Bounds on the spin states of a ligand-bridged pair of ions of spin 1/2 and 1, with a hole

The cluster has four orbitals and four electrons, with model parameters in eV:
- ion A: orbital d₁ at ε = −3; U = 5
- ligand L: orbital p at ε = −3; U = 3
- ion B: orbitals d₁ and d₂ at ε = −6.4; U = 5, J = 0.8
Each atom has Σ εᵢnᵢ + U Σ nᵢ↑nᵢ↓, plus Kanamori's (U − 5J/2)nᵢnⱼ − 2J Sᵢ·Sⱼ + J(c†ᵢ↑c†ᵢ↓cⱼ↓cⱼ↑ + h.c.) for each pair of its orbitals. The hopping −t Σσ (c†ᵢσ cⱼσ + h.c.) has t = 0.6 for A(d₁)–L(p) and B(d₁)–L(p).

E(S) is this finite model's lowest energy with total spin S, measured from −16.2 eV, the rounded minimum without hopping. Which spin is lowest, and how much of the Hilbert space does a proof need?

Bounds are rounded outwards (lower ones down, upper ones up, after a tiny safety margin that can shift even round values). Differences and percentages come from the printed numbers.

Write n(s) for an atom with n electrons and spin s. The atomic multiplets used below are
- A: 0(0) at 0; 1(1/2) at −3; 2(0) at −1
- L: 0(0) at 0; 1(1/2) at −3; 2(0) at −3
- B: 1(1/2) at −6.4; 2(1) at −10.2; 2(0) at −8.6; 3(1/2) at −8.2

Sort the states of spin S into classes by the multiplet on each atom. If a state's parts have lengths xₖ, then ⟨H⟩ ≥ Σ fₖxₖ² − 2Σ τₖₗxₖxₗ, where fₖ is class k's atomic energy and τₖₗ, for l < k, is the norm of the hopping between two classes. So this comparison matrix's lowest eigenvalue bounds E(S) from below. H also conserves the parity of the electron count in each of {A(d₁), L(p), B(d₁)} and B(d₂), so each parity sector can have its own matrix, and E(S) is at least the least of their bounds. Numerically a lowest state lies in (odd, odd) for S = 0, 1 and 2. There the matrix has eight classes for S = 0, eight classes for S = 1 and one class for S = 2.

class | A L B | f | τ to earlier rows, S = 0 | τ to earlier rows, S = 1 | τ to earlier rows, S = 2 | x² at the bound, S = 1 | true weight
1 | 1(1/2) 1(1/2) 2(1) | 0 | – | – | – | 0.875 | 0.892
2 | 1(1/2) 1(1/2) 2(0) | 1.6 | – | – | no such state | 0.003 | 0.003
3 | 0(0) 2(0) 2(1) | 3 | no such state | 0.849 to 1 | no such state | 0.052 | 0.050
4 | 1(1/2) 2(0) 1(1/2) | 3.8 | 0.735 to 1, 0.424 to 2 | 0.735 to 1, 0.424 to 2 | no such state | 0.028 | 0.020
5 | 0(0) 2(0) 2(0) | 4.6 | 0.849 to 2 | no such state | no such state | – | –
6 | 0(0) 1(1/2) 3(1/2) | 5 | 0.600 to 5 | 0.600 to 3 | no such state | 0.002 | 0.001
7 | 1(1/2) 0(0) 3(1/2) | 5 | 0.735 to 1, 0.424 to 2, 0.600 to 6 | 0.735 to 1, 0.424 to 2, 0.600 to 6 | no such state | 0.018 | 0.013
8 | 2(0) 0(0) 2(1) | 5 | no such state | 0.849 to 1 | no such state | 0.021 | 0.020
9 | 2(0) 1(1/2) 1(1/2) | 5.8 | 0.600 to 4 | 0.600 to 4, 0.600 to 8 | no such state | 0.0009 | 0.0007
10 | 2(0) 0(0) 2(0) | 6.6 | 0.849 to 2, 0.600 to 9 | no such state | no such state | – | –

With their entries unrounded, the matrices' lowest eigenvalues are at least −0.253, −0.575 and −0.001. Next, keep all states below a cut in f. Alone they give an upper bound. Keeping their coupling to the rest, whose own block is replaced by floors from its comparison matrix, gives a lower bound. For S = 1 the cuts keep 2, 4, 15 and 15 of 15 states. The last row is a verified diagonalization, and the others took 0.1 s in all.

method | E(0) | E(1) | E(2)
classes by charge alone | ≥ −0.554 | ≥ −0.633 | ≥ −0.001
classes by multiplet | ≥ −0.260 | ≥ −0.579 | ≥ −0.001
classes by multiplet and parity | ≥ −0.253 | ≥ −0.575 | ≥ −0.001
cut at 1 eV | [−0.253, 0.001] | [−0.575, 0.001] | [−0.001, 0.001]
cut at 3 eV | [−0.253, 0.001] | [−0.575, 0.001] | [−0.001, 0.001]
cut at 6 eV | [−0.253, −0.251] | [−0.471, −0.470] | [−0.001, 0.001]
cut at 10 eV | [−0.253, −0.252] | [−0.471, −0.470] | [−0.001, 0.001]
all states | [−0.2527, −0.2526] | [−0.4704, −0.4703] | [−0.0001, 0.0001]

For S = 1 the multiplet bound in the sector shown misses the last row's upper end by 0.1047 eV, or 22% of |E(1)|, which measures the gain from hopping. Making the true state's couplings between classes all negative changes nothing, so the slack comes from its parts not attaining the norms and floors. The ground state is a triplet, and the singlet is 217.6 to 217.8 meV higher. Given its upper bound, the rows down to classes by multiplet already exclude the other spins shown.

With every hopping scaled, the bound by multiplet and parity and a numerical eigenvector give these brackets.

factor | E(0) | E(1) | E(2) | width/|E(1)|
0.25 | [−0.01565, −0.01564] | [−0.0394, −0.0315] | [−0.00001, 0.00001] | 25%
0.5 | [−0.06267, −0.06266] | [−0.155, −0.124] | [−0.00001, 0.00001] | 25%
1.5 | [−0.57593, −0.57592] | [−1.174, −0.978] | [−0.00001, 0.00001] | 20%
2 | [−1.03519, −1.03518] | [−1.882, −1.592] | [−0.00001, 0.00001] | 18%